Density-matrix bounds for HCS⁺ as the C–S bond stretches, (10e, 9o)

The model geometry is linear, with these bond lengths in Å: C–S 1.48; C–H 1.10. From there C–S is set to r = 1.3, 1.48, 1.8, 2.1, 2.5, 3 and 3.7 Å, the pieces moving rigidly. At each point H is the Coulomb Hamiltonian of 10 electrons in the 9 natural orbitals of a ¹A₁ CASSCF/def2-SVP solution, with 6 inner orbitals (4 a₁, 1 b₁, 1 b₂) kept full. This finite model is defined by its integrals in double precision, and its lower bounds say nothing about the continuum.

Orbitals at 1.48 Å (C2v labels; main atomic weights):
1 (a₁): mainly s (σ); S 3s 83%
2 (a₁): σ(C–H); C 2p 37%, H 1s 36%
3 (a₁): σ(C–S); S 3p 56%, C 2s 23%
4 (b₁), 5 (b₂): π(C–S); S 3p 59%, C 2p 40%
6 (b₁), 7 (b₂): π*(C–S); C 2p 58%, S 3p 40%
8 (a₁): σ*(C–S); C 2s 39%, S 3p 33%
9 (a₁): σ*(C–H); H 1s 49%, C 2p 31%

E(r) is H's lowest singlet eigenvalue, in millihartree (mEh) from −435.467 hartree. The correlation energy will mean its depth below the restricted Hartree–Fock solution of H that is reached from Φ, the closed-shell determinant of these orbitals with most weight in that state. How do the lower bounds hold up along this path, and do MP2 or coupled cluster fall below them?

Energy bounds are rounded outwards (lower ones down, upper ones up), and MP2, CCSD and CCSD(T) energies towards E. The bounds' gaps, and the percentages that follow, come from the printed numbers.

⟨H⟩ is linear in the one- and two-electron density matrices (the moments), so its minimum under conditions that every state obeys is a lower bound, here certified in interval arithmetic. The minimizing moments are called the optimum. With annihilators a, occupations n = a†a and their total N, ⟨B†B⟩ ≥ 0 for any linear combination B of monomials aa (D), a†a† (Q) or a†a (G). For aaa (T1) or a†aa (T2), the three-electron terms cancel in ⟨B†B + BB†⟩ ≥ 0. The moments are spin-invariant, and obey the sum rules ⟨X(N − 10)⟩ = ⟨XS_z⟩ = 0 for X = 1 or a†a.

Full CI gives the trial state Ψ (¹A₁), which is numerically exact, so the gaps below are the lower bounds' own slack.
r | natural occupations | weight of Φ | correlation energy | E ≤
1.3 Å | 1.99 1.98 1.98 1.95 1.95 0.06 0.06 0.02 0.02 | 0.93 | 119 | −66.927
1.48 Å | 1.99 1.98 1.97 1.93 1.93 0.08 0.08 0.03 0.02 | 0.90 | 138 | −138.693
1.8 Å | 2.00 1.97 1.95 1.86 1.86 0.14 0.14 0.06 0.02 | 0.83 | 179 | −72.07
2.1 Å | 2.00 1.97 1.89 1.78 1.78 0.23 0.23 0.11 0.02 | 0.74 | 206 | 23.50
2.5 Å | 1.99 1.97 1.77 1.62 1.62 0.38 0.38 0.24 0.02 | 0.56 | 199 | 114.16
3 Å | 2.00 1.98 1.37 1.21 1.21 0.79 0.79 0.63 0.02 | 0.19 | 207 | 161.1
3.7 Å | 2.00 1.98 1.12 1.04 1.04 0.96 0.96 0.89 0.02 | 0.08 | 218 | 170.9

Lower bounds, with each gap as a share of the correlation energy:
r | DQ | DQG | DQG+T1 | DQG+T1+T2
1.3 Å | −726 (554%) | −84.73 (15%) | −74.24 (6.1%) | −67.608 (0.57%)
1.48 Å | −943 (583%) | −160.1 (16%) | −147.95 (6.7%) | −139.830 (0.82%)
1.8 Å | −1285 (678%) | −100.6 (16%) | −86.52 (8.1%) | −74.80 (1.5%)
2.1 Å | −1511 (745%) | −12.0 (17%) | 2.0 (10%) | 17.34 (3.0%)
2.5 Å | −1714 (919%) | 67.2 (24%) | 81.1 (17%) | 98.41 (7.9%)
3 Å | −1877 (985%) | 116.4 (22%) | 127.3 (16%) | 138.3 (11%)
3.7 Å | −2089 (1037%) | 129.7 (19%) | 137.7 (15%) | 143.3 (13%)
mean seconds | 0.1 | 0.2 | 0.6 | 4.0

Next is the DQG optimum, uncertified. An eigenvalue is the least value of a condition's mean square over B with coefficients of norm 1 (– if above −10⁻⁵). At 2.5 Å, 3 Å and 3.7 Å another singlet is so close that the optimum may resemble a mixture of states.
r | DQG gap | largest difference from Ψ's occupations | T1 eigenvalue | T2 eigenvalue | gap closed by T1
1.3 Å | 17.803 | 0.012 | −0.0082 | −0.013 | 59%
1.48 Å | 21.407 | 0.017 | −0.010 | −0.016 | 57%
1.8 Å | 28.53 | 0.025 | −0.013 | −0.019 | 49%
2.1 Å | 35.5 | 0.038 | −0.017 | −0.026 | 39%
2.5 Å | 46.96 | 0.059 | −0.035 | −0.051 | 30%
3 Å | 44.7 | 0.11 | −0.062 | −0.11 | 24%
3.7 Å | 41.2 | 0.13 | −0.096 | −0.20 | 19%

At 1.48 Å, Ψ has the leading weights |222220000⟩ 0.903, |222111100⟩ 0.021, |222022000⟩ 0.018 (digits are occupations of that point's natural orbitals, in order). The DQG optimum violates T1, for example on orbitals 2 [σ(C–H)], 6 [π*(C–S)], 8 [σ*(C–S)] and 9 [σ*(C–H)]. Take B₁ = a₈↑a₆↑a₂↑ and B₂ = a₉↑a₆↑a₂↑ (braces are anticommutators).
rounded mean of | Ψ | DQG
{B₁†, B₁} = n₂↑n₆↑n₈↑ + (1−n₂↑)(1−n₆↑)(1−n₈↑) = 1 − n₂↑ − n₆↑ − n₈↑ + n₂↑n₆↑ + n₂↑n₈↑ + n₆↑n₈↑ | 0.0090 | 0.0063
{B₂†, B₂} = n₂↑n₆↑n₉↑ + (1−n₂↑)(1−n₆↑)(1−n₉↑) | 0.0032 | −0.0004
{B₁†, B₂} = [n₂↑n₆↑ − (1−n₂↑)(1−n₆↑)]a†₈↑a₉↑ = −(1 − n₂↑ − n₆↑)a†₈↑a₉↑ | −0.0038 | −0.0039
The last column's −0.0004 for B₂ is already impossible, and the cross term makes it worse. For B = B₁ + 2B₂, ⟨B†B + BB†⟩ = 0.0063 − 4×0.0004 − 4×0.0039 = −0.0109, against 0.0066 in Ψ. Alone, this 2×2 block gains next to nothing.

That optimum also violates T2, for example on orbitals 5 [π(C–S)] and 6, 7 [π*(C–S)]. Take B₁ = a†₆↓a₇↑a₅↓ and B₂ = a†₆↑a₇↑a₅↑.
rounded mean of | Ψ | DQG
{B₁†, B₁} = n₅↓(1−n₆↓)n₇↑ + (1−n₅↓)n₆↓(1−n₇↑) = n₆↓ − n₅↓n₆↓ + n₅↓n₇↑ − n₆↓n₇↑ | 0.0119 | 0.0048
{B₂†, B₂} = n₅↑(1−n₆↑)n₇↑ + (1−n₅↑)n₆↑(1−n₇↑) | 0.0065 | 0.0041
{B₁†, B₂} = −[n₇↑ + (1−n₇↑)]a†₅↓a†₆↑a₆↓a₅↑ = −a†₅↓a†₆↑a₆↓a₅↑ | −0.0035 | −0.0072
In the last column the cross term's size exceeds the Cauchy–Schwarz limit √(0.0048×0.0041) = 0.0044. For B = B₁ + B₂, ⟨B†B + BB†⟩ = 0.0048 + 0.0041 − 2×0.0072 = −0.0055, against 0.0114 in Ψ. Alone, this 2×2 block gains next to nothing.

At 2.5 Å, where the DQG gap is largest in mEh, Ψ has the leading weights |222220000⟩ 0.565, |222022000⟩ 0.071, |222200200⟩ 0.071. The DQG optimum violates T2, for example on orbitals 3 [σ(C–S)], 4, 5 [π(C–S)], 6, 7 [π*(C–S)] and 8 [σ*(C–S)]. Take B₁ = a†₄↓a₈↑a₅↑, B₂ = a†₆↓a₈↑a₇↑ and B₃ = a†₄↓a₇↑a₃↑.
rounded mean of | Ψ | DQG
{B₁†, B₁} = (1−n₄↓)n₅↑n₈↑ + n₄↓(1−n₅↑)(1−n₈↑) = n₄↓ − n₄↓n₅↑ − n₄↓n₈↑ + n₅↑n₈↑ | 0.124 | 0.169
{B₂†, B₂} = (1−n₆↓)n₇↑n₈↑ + n₆↓(1−n₇↑)(1−n₈↑) | 0.093 | 0.111
{B₃†, B₃} = n₃↑(1−n₄↓)n₇↑ + (1−n₃↑)n₄↓(1−n₇↑) | 0.071 | 0.055
{B₁†, B₂} = [n₈↑ + (1−n₈↑)]a†₅↑a†₆↓a₇↑a₄↓ = a†₅↑a†₆↓a₇↑a₄↓ | −0.009 | 0.020
{B₁†, B₃} = [(1−n₄↓) + n₄↓]a†₅↑a†₈↑a₇↑a₃↑ = a†₅↑a†₈↑a₇↑a₃↑ | −0.071 | −0.097
{B₂†, B₃} = −[n₇↑ + (1−n₇↑)]a†₄↓a†₈↑a₆↓a₃↑ = −a†₄↓a†₈↑a₆↓a₃↑ | 0.009 | 0.032
For B = B₁ − B₂ + 2B₃, the last column gives ⟨B†B + BB†⟩ = 0.169 + 0.111 + 4×0.055 − 2×0.020 − 4×0.097 − 4×0.032 = −0.056, against 0.199 in Ψ. Alone, this 3×3 block gains next to nothing.

That optimum also violates T1, for example on orbitals 3 [σ(C–S)], 6 [π*(C–S)] and 8 [σ*(C–S)]. Take B₁ = a₈↑a₆↓a₃↑ and B₂ = a₈↑a₆↑a₃↓.
rounded mean of | Ψ | DQG
{B₁†, B₁} = n₃↑n₆↓n₈↑ + (1−n₃↑)(1−n₆↓)(1−n₈↑) = 1 − n₃↑ − n₆↓ − n₈↑ + n₃↑n₆↓ + n₃↑n₈↑ + n₆↓n₈↑ | 0.040 | 0.013
{B₂†, B₂} = n₃↓n₆↑n₈↑ + (1−n₃↓)(1−n₆↑)(1−n₈↑) | 0.031 | 0.011
{B₁†, B₂} = [n₈↑ + (1−n₈↑)]a†₃↑a†₆↓a₆↑a₃↓ = a†₃↑a†₆↓a₆↑a₃↓ | 0.003 | 0.023
In the last column the cross term's size exceeds the Cauchy–Schwarz limit √(0.013×0.011) = 0.012. For B = B₁ − B₂, ⟨B†B + BB†⟩ = 0.013 + 0.011 − 2×0.023 = −0.022, against 0.065 in Ψ. Alone, this 2×2 block gains next to nothing.

At 3.7 Å, Ψ has the leading weights |222111100⟩ 0.097, |221121010⟩ 0.085, |221210110⟩ 0.085. The DQG optimum violates T1, for example on orbitals 3 [σ(C–S)], 4, 5 [π(C–S)] and 6, 7 [π*(C–S)]. Take B₁ = a₇↑a₆↑a₃↑ and B₂ = a₅↑a₄↑a₃↑.
rounded mean of | Ψ | DQG
{B₁†, B₁} = n₃↑n₆↑n₇↑ + (1−n₃↑)(1−n₆↑)(1−n₇↑) = 1 − n₃↑ − n₆↑ − n₇↑ + n₃↑n₆↑ + n₃↑n₇↑ + n₆↑n₇↑ | 0.165 | 0.303
{B₂†, B₂} = n₃↑n₄↑n₅↑ + (1−n₃↑)(1−n₄↑)(1−n₅↑) | 0.172 | −0.013
{B₁†, B₂} = [n₃↑ + (1−n₃↑)]a†₆↑a†₇↑a₅↑a₄↑ = a†₆↑a†₇↑a₅↑a₄↑ | −0.111 | −0.104
The last column's −0.013 for B₂ is already impossible, and the cross term makes it worse. For B = B₁ + 2B₂, ⟨B†B + BB†⟩ = 0.303 − 4×0.013 − 4×0.104 = −0.165, against 0.409 in Ψ. Alone, this 2×2 block gains next to nothing.

MP2, CCSD (iterated from the CISD amplitudes) and CCSD(T) are floating-point values for the same H, on the restricted Hartree–Fock solution that Φ relaxes to. A value below a lower bound is marked with the first rung that shows it. A – means that the method was not run, the reference being too poor, or did not converge. A ? means that the printed bounds do not decide. Unmarked values lie above E.
r | HOMO–LUMO gap (hartree) | MP2 | CCSD | CCSD(T)
1.3 Å | 0.74 | −55.4 | −65.06 | −66.05
1.48 Å | 0.62 | −129.0 | −135.2 | −137.23
1.8 Å | 0.46 | −65.0 | −61.3 | −69.4
2.1 Å | 0.36 | 65.8 | 46.7 | 21.54 ?
2.5 Å | 0.29 | 226.4 | 152.2 | 89.5 < DQG+T1+T2
3 Å | 0.20 | 300.2 | – | –
3.7 Å | 0.15 | 328.7 | – | –
CCSD(T) is below this H's exact energy at 2.5 Å, by at least 98.41 − 89.5 = 8.91 mEh (4.5% of the correlation energy).

One point's lower bound and another's upper bound enclose E(3.7 Å) − E(1.48 Å), which the trial energies put at 309.593.
conditions | at least | at most | width over that
DQG | 129.7 − (−138.693) = 268.393 | 170.9 − (−160.1) = 331 | 20%
DQG+T1 | 137.7 − (−138.693) = 276.393 | 170.9 − (−147.95) = 318.85 | 14%
DQG+T1+T2 | 143.3 − (−138.693) = 281.993 | 170.9 − (−139.830) = 310.73 | 9.3%
DQG proves that 1.48 Å is the lowest of these points in this orbital space, whereas DQ cannot rule out 1.3 Å, 1.8 Å, 2.1 Å, 2.5 Å, 3 Å or 3.7 Å.